Lower bounds from smaller clusters, for charges (−1, −1, +2, +1, −1) of masses (5, 5, 3, 3, 1)

Five point charges move in continuous three-dimensional space, with H = Σ pᵢ²/2mᵢ + Σᵢ<ⱼ qᵢqⱼ/rᵢⱼ and ħ = 1. Particles 1 to 5 have charges −1, −1, +2, +1, −1 and masses 5, 5, 3, 3, 1. E is the bottom of the spectrum, at zero total momentum, with identical particles symmetric in space. Labels such as 13 name groups of particles. Bound E by splitting H.

Bounds are rounded outwards (lower ones down, upper ones up), with each ν in the sums over pairs rounded down. Gaps, and percentages of them, come from the printed numbers.

If H is split into pieces, E is at least the sum of their ground energies. An attraction −g/r with kinetic energy νk²/2, where the momentum k is conjugate to the separation, has the ground energy −g²/(2ν). An isolated pair has ν = 1/mᵢ + 1/mⱼ:
attracting pairs | g | ν | energy alone
13, 23 | 2 | 8/15 | −3.75
14, 24 | 1 | 8/15 | −0.9375
35 | 2 | 4/3 | −1.5
45 | 1 | 4/3 | −0.375

Drop the repulsions (12, 15, 25, 34) and divide each particle's kinetic energy equally among its attractions. Rounded down, the pairs get ν₁₃ = ν₁₄ = ν₂₃ = ν₂₄ = 0.2111; ν₃₅ = ν₄₅ = 11/18, so E ≥ −½[2 × 4/0.2111 + 2 × 1/0.2111 + 4/(11/18) + 1/(11/18)] ≥ −27.777. Better, particle 1 gives 0.94 to 13 and 0.06 to 14; 2 gives 0.94 to 23 and 0.06 to 24; 3 gives 0.5 to 13 and 0.5 to 23; 4 gives 0.5 to 14 and 0.5 to 24; 5 gives 0.67 to 35 and 0.33 to 45. Then ν₁₃ = ν₂₃ = 0.3546; ν₁₄ = ν₂₄ = 0.1786; ν₃₅ = 0.67; ν₄₅ = 0.33, and E ≥ −½[2 × 4/0.3546 + 2 × 1/0.1786 + 4/0.67 + 1/0.33] ≥ −21.380.

At zero total momentum p₁ can be eliminated, and any combination Σcₙpₙ with cⱼ − cᵢ = 1 (and c₁ = 0) is conjugate to the separation of i and j. A semidefinite program picks
k₁₃ = 0.613p₂ + p₃ + 0.43p₄ + 0.573p₅, ν₁₃ = 0.437
k₁₄ = 0.351p₂ + 0.246p₃ + p₄ + 0.394p₅, ν₁₄ = 0.288
k₂₃ = −0.613p₂ + 0.387p₃ − 0.183p₄ − 0.04p₅, ν₂₃ = 0.437
k₂₄ = −0.351p₂ − 0.105p₃ + 0.649p₄ + 0.043p₅, ν₂₄ = 0.288
k₃₅ = −0.102p₃ + 0.061p₄ + 0.898p₅, ν₃₅ = 0.896
k₄₅ = 0.03p₃ − 0.224p₄ + 0.776p₅, ν₄₅ = 0.474
To three decimals, Σνk² is 0.399p₂² + 0.533p₃² + 0.532p₄² + 1.197p₅² + 0.399p₂·p₃ + 0.399p₂·p₄ + 0.399p₂·p₅ + 0.399p₃·p₄ + 0.398p₃·p₅ + 0.398p₄·p₅, and twice the kinetic energy is 0.4p₂² + 0.533p₃² + 0.533p₄² + 1.2p₅² + 0.4p₂·p₃ + 0.4p₂·p₄ + 0.4p₂·p₅ + 0.4p₃·p₄ + 0.4p₃·p₅ + 0.4p₄·p₅. Unrounded, the latter minus the former is positive semidefinite. So E ≥ −½[2 × 4/0.437 + 2 × 1/0.288 + 4/0.896 + 1/0.474] ≥ −15.913.

A triple can also keep part of a repulsion. Each takes a positive part of the kinetic form, which fixes its three ν (rounded here, with their shares of the isolated values; the rest of each is spent in triples that lack that pair). Its energy is at least inf (hφ)/φ for its Hamiltonian h and any φ > 0 (Barta). Here log φ is a polynomial of 255 terms in compactified distances, and Bernstein expansions verify the infimum. With optimized shares:
134 (and likewise 234): potential −0.66/r₁₃ − 0.85/r₁₄ + 0.89/r₃₄, with ν₁₃ = 0.1767 (33%), ν₁₄ = 0.2931 (55%), ν₃₄ = 0.0479 (7.2%). Its pair 14 alone would have −1.233, and the triple is above −1.2443.
123: potential −0.88/r₁₃ − 0.88/r₂₃ + 1/r₁₂, with ν₁₃ = 0.2131 (40%), ν₂₃ = 0.2131 (40%), ν₁₂ = 0.0224 (5.6%). Its pair 13 alone would have −1.817, and the triple is above −1.8594.
135 (and likewise 235): potential −0.46/r₁₃ − 0.87/r₃₅ + 0.77/r₁₅, with ν₁₃ = 0.1251 (23%), ν₃₅ = 0.4283 (32%), ν₁₅ = 0.1857 (15%). Its pair 35 alone would have −0.8836, and the triple is above −0.8905.
145 (and likewise 245): potential −0.15/r₁₄ − 0.315/r₄₅ + 0.23/r₁₅, with ν₁₄ = 0.07665 (14%), ν₄₅ = 0.25539 (19%), ν₁₅ = 0.06019 (5.0%). Its pair 45 alone would have −0.1943, and the triple is above −0.1962.
345: potential −0.26/r₃₅ − 0.37/r₄₅ + 0.22/r₃₄, with ν₃₅ = 0.2973 (22%), ν₄₅ = 0.3786 (28%), ν₃₄ = 0.0058 (0.87%). Its pair 45 alone would have −0.1808, and the triple is above −0.2257.
No attraction goes to 124. So E ≥ −2 × 1.2443 − 1.8594 − 2 × 0.8905 − 2 × 0.1962 − 0.2257 ≥ −6.748.

From above, the separately calculated fragments 123 + 45 give E ≤ −5.995, which 300 correlated Gaussians don't improve. Relative to that energy:
pieces | E ≥ | gap | seconds
pairs, equal shares | −27.777 | 363% | –
pairs, tuned shares | −21.380 | 257% | –
pairs, mixed momenta | −15.913 | 165% | 0.04
triples | −6.748 | 13% | 120
Thus −6.748 ≤ E ≤ −5.995, from the row for triples. Triples close 92% of the gap that pairs leave.

The rest is uncertified. The triples' own trial energies add up to −6.694, so up to about 7.2% of their gap comes from bounding them, and the rest from the splitting. With the repulsions dropped, the best triples would give about −15.4. The last column is the loss, relative to |E|, of the best splitting without that triple and its copies.
triple | loss without it
134 (×2) | 42%
123 | 36%
135 (×2) | 22%
145 (×2) | 3.4%
345 | 1.9%